Casimir bounds for spins 1 on a pentagonal cupola

All 15 sites have spin s = 1. H = Σ J Sᵢ·Sⱼ over 25 bonds:
J = 1 on the path 1–2–…–10, the path 11–12–…–15, 1–10, 1–11, 2–11, 3–12, 4–12, 5–13, 6–13, 7–14, 8–14, 9–15, 10–15, 11–15
Bound E₀, the lowest of its 1.4×10⁷ energies, by splitting H into solvable pieces.

Bounds are rounded outwards (lower ones down, upper ones up). Gaps, the slack and its shares come from the printed numbers.

If H is a sum of pieces, E₀ is at least the sum of their lowest eigenvalues. S(A) sums the spins on the sites A, so S(A)² = Σ s(s+1) + 2Σ Sᵢ·Sⱼ. Two such spins of sizes a and b, coupled to c (written a ⊗ b → c), have S(A)·S(B) = [c(c+1) − a(a+1) − b(b+1)]/2. Images are under the 10 symmetries generated by (1 2)(3 10)(4 9)(5 8)(6 7)(12 15)(13 14) and (1 3 5 7 9)(2 4 6 8 10)(11 12 13 14 15).

Minimizing each bond, E₀ ≥ −25×1×(1 + 1) = −50. That would need S₁₁·S(1,2,12,15) = −4×2 = −8, below its minimum −5.

A star is a site with some of its neighbours. A linear program shares the couplings among stars:
  0.5 S₁₁·S(1,2,12,15) ≥ −0.5×1×(4 + 1) = −2.5 [5 images]
  0.5 S₁·S(2,10,11) ≥ −0.5×1×(3 + 1) = −2 [10 images]
Pairs in several pieces get their full J: 2×0.5 = 1 on 1–2, 1–10, 1–11, 11–12 (and pairs equivalent by symmetry). So E₀ ≥ −5×2.5 − 10×2 = −32.5. Triangles such as S(1,2,11)² gain nothing. Bicliques such as S(1,15)·S(10,11) gain nothing.

S(A)², S(B)² and S(A)·S(B) commute, so mixed pieces are solvable too, bonded or not:
  −0.03 S(1,11,12)·S(9,14,15) + 0.02 S(1,11,12)² + 0.005 S(9,14,15)² is least at 2 ⊗ 3 → 5: −0.03×6 + 0.02×6 + 0.005×12 = 0 [10 images]
  −0.05 S₁·S(3,11,12,15) + 0.015 S(3,11,12,15)² is least at 1 ⊗ 1 → 2: −0.05×1 + 0.015×2 = −0.02 [10 images]
  −0.06 S₁·S(9,11,12,15) + 0.015 S(9,11,12,15)² is least at 1 ⊗ 2 → 3: −0.06×2 + 0.015×6 = −0.03 [10 images]
  0.36 S₁₁·S(1,2,12,15) + 0.04 S(1,2,12,15)² is least at 1 ⊗ 4 → 3: 0.36×(−5) + 0.04×20 = −1 [5 images]
  0.48 S₁·S(2,10,11) + 0.08 S(2,10,11)² is least at 1 ⊗ 3 → 2: 0.48×(−4) + 0.08×12 = −0.96 [10 images]
  −0.02 S(1,4)·S(2,3) + 0.02 S(2,3)² is least at 2 ⊗ 1 → 3: −0.02×2 + 0.02×2 = 0 [5 images]
  −0.01 S₁·S₁₂ ≥ −0.01×1×1 = −0.01; likewise S₂·S₁₅, S₃·S₁₃, S₄·S₁₁, S₅·S₁₄, S₆·S₁₂, S₇·S₁₅, S₈·S₁₃, S₉·S₁₁ and S₁₀·S₁₄
  −0.14 S₁·S₁₅ ≥ −0.14×1×1 = −0.14; likewise S₂·S₁₂, S₃·S₁₁, S₄·S₁₃, S₅·S₁₂, S₆·S₁₄, S₇·S₁₃, S₈·S₁₅, S₉·S₁₄ and S₁₀·S₁₁
  −0.02 S₁₁·S₁₃ ≥ −0.02×1×1 = −0.02; likewise S₁₁·S₁₄, S₁₂·S₁₄, S₁₂·S₁₅ and S₁₃·S₁₅
Pairs in several pieces get their full J: 2×0.48 + 0.08 − 2×0.02 = 1 on 1–2; 0.16 − 0.02 − 0.03 − 0.05 − 0.06 = 0 on 1–3; 2×0.48 + 0.04 = 1 on 1–10; 0.48 + 0.36 + 0.16 + 0.04 + 2×0.03 + 0.01 − 0.05 − 0.06 = 1 on 1–11; 0.08 + 0.04 + 0.03 − 0.01 − 0.03 − 0.05 − 0.06 = 0 on 1–12; 0.03 − 0.03 = 0 on 1–13, 1–14; 0.16 + 0.08 + 0.03 + 0.01 − 0.03 − 0.05 − 0.06 − 0.14 = 0 on 1–15; 2×0.36 + 2×0.04 + 8×0.03 + 2×0.01 − 2×0.03 = 1 on 11–12; 0.08 + 4×0.03 − 0.02 − 6×0.03 = 0 on 11–13 (and pairs equivalent by symmetry). Subtract the squares' s(s+1) terms, 5.35×2 = 10.7. So E₀ ≥ −10×0.02 − 10×0.03 − 5×1 − 10×0.96 − 10×0.01 − 10×0.14 − 5×0.02 − 10.7 = −27.4.

Any state's mean energy bounds E₀ from above. A collinear state with 2, 4, 6, 8, 10, 11, 13 down frustrates 2–11, 3–12, 6–13, 7–14, 9–15, 14–15 and gives −19×1 + 6×1 = −13. In a coupled state Sᵢ acts as gᵢS(A) (projection theorem), with g = 1 at first. Joining A to B adds the energy K times the product S(A)·S(B), where K = Σ J gᵢgⱼ over the bonds between them:
  Align S(3,11) to 2: g = 1/2.
  Align S(4,13) to 2: g = 1/2.
  Align S(9,14) to 2: g = 1/2.
  S₆ with S₇, 1 ⊗ 1 → 0: product (0 − 2 − 2)/2 = −2, K = 1, energy −2.
  S₈ with S(9,14), 1 ⊗ 2 → 1: product (2 − 2 − 6)/2 = −3, K = 2×1×(1/2) = 1, energy −3; g scales by (2 − 3)/2 = −1/2 and 3/2.
  S(8,9,14) with S₁₅, 1 ⊗ 1 → 1: product (2 − 2 − 2)/2 = −1, K = 2×1×(3/4) = 1.5, energy −1.5; g scales by 1/2 and 1/2.
  S(4,13) with S₅, 2 ⊗ 1 → 1: product (2 − 6 − 2)/2 = −3, K = 2×1×(1/2) = 1, energy −3; g scales by (6 − 3)/2 = 3/2 and −1/2.
  S₁ with S(8,9,14,15), 1 ⊗ 1 → 2: product (6 − 2 − 2)/2 = 1, K = 0, energy 0; g scales by 1/2 and 1/2.
  S(1,8,9,14,15) with S₁₀, 2 ⊗ 1 → 1: product (2 − 6 − 2)/2 = −3, K = 1×(1/2) + 1×(3/16) + 1×(1/4) = 0.9375, energy −2.8125; g scales by (6 − 3)/2 = 3/2 and −1/2.
  S(1,8,9,10,14,15) with S₁₂, 1 ⊗ 1 → 2: product (6 − 2 − 2)/2 = 1, K = 0, energy 0; g scales by 1/2 and 1/2.
  S₂ with S(3,11), 1 ⊗ 2 → 1: product (2 − 2 − 6)/2 = −3, K = 2×1×(1/2) = 1, energy −3; g scales by (2 − 3)/2 = −1/2 and 3/2.
  S(1,8,9,10,12,14,15) with S(4,5,13), 2 ⊗ 1 → 1: product (2 − 6 − 2)/2 = −3, K = 2×1×(1/2)×(3/4) + 1×(9/64)×(3/4) = 219/256, energy −657/256; g scales by (6 − 3)/2 = 3/2 and −1/2.
  S(1,4,5,8,9,10,12,13,14,15) with S(2,3,11), 1 ⊗ 1 → 0: product (0 − 2 − 2)/2 = −2, K = 1×(−1/2)×(9/16) + 1×(9/16)×(3/4) + 1×(−3/8)×(3/4) + 2×1×(3/4)×(3/4) + 1×(9/32)×(3/4) = 153/128, energy −153/64.
So E₀ ≤ −2 − 3×3 − 1.5 − 2.8125 − 657/256 − 153/64 = −5189/256, with S = 0.

method | certified E₀ | relative gap to −23.083
25 bonds | ≥ −50.000 | 117%
+ 95 stars | ≥ −32.500 | 41%
+ 5 triangles | ≥ −32.500 | 41%
+ 5 bicliques | ≥ −32.500 | 41%
75 pieces as above | ≥ −27.400 | 19%
best mixed pieces found on pairs, ≤ 6 connected sites, stars or bicliques (0.1 s) | ≥ −27.092 | 17%
SDP, ⟨O†O⟩ ≥ 0 for O linear in the spins (14 moments, <0.1 s) | ≥ −33.091 | 43%
SDP, O quadratic (609 moments, 1 s) | ≥ −24.262 | 5.1%
collinear | ≤ −13.000 | 44%
coupled | ≤ −20.269 | 12%
matrix-product state (80 multiplets kept, S = 0, 2 s) | ≤ −23.083 | 0

Uncertified ⟨Sᵢ·Sⱼ⟩, averaged over images, in the matrix-product state (coupled state in brackets): −0.564 (0.113) on 1–2, −1.587 (−1.600) on 1–10, −0.690 (−0.909) on 1–11, −1.085 (−0.748) on 11–12. The last split's slack, −23.083 + 27.4 = 4.317, divides among its pieces by how far their means in that state (from unrounded correlations) exceed their minima:
piece | mean | minimum | share with images
0.48 S₁·S(2,10,11) + 0.08 S(2,10,11)² | −0.854 | −0.96 | 25%
0.36 S₁₁·S(1,2,12,15) + 0.04 S(1,2,12,15)² | −0.862 | −1 | 16%
−0.14 S₁·S₁₅ | −0.071 | −0.14 | 16%
−0.03 S(1,11,12)·S(9,14,15) + 0.02 S(1,11,12)² + 0.005 S(9,14,15)² | 0.058 | 0 | 13%
−0.06 S₁·S(9,11,12,15) + 0.015 S(9,11,12,15)² | 0.024 | −0.03 | 13%
−0.05 S₁·S(3,11,12,15) + 0.015 S(3,11,12,15)² | 0.029 | −0.02 | 11%
−0.02 S(1,4)·S(2,3) + 0.02 S(2,3)² | 0.024 | 0 | 3%
−0.01 S₁·S₁₂ | −0.002 | −0.01 | 2%
−0.02 S₁₁·S₁₃ | −0.005 | −0.02 | 2%
Rounding makes the shares total 101%.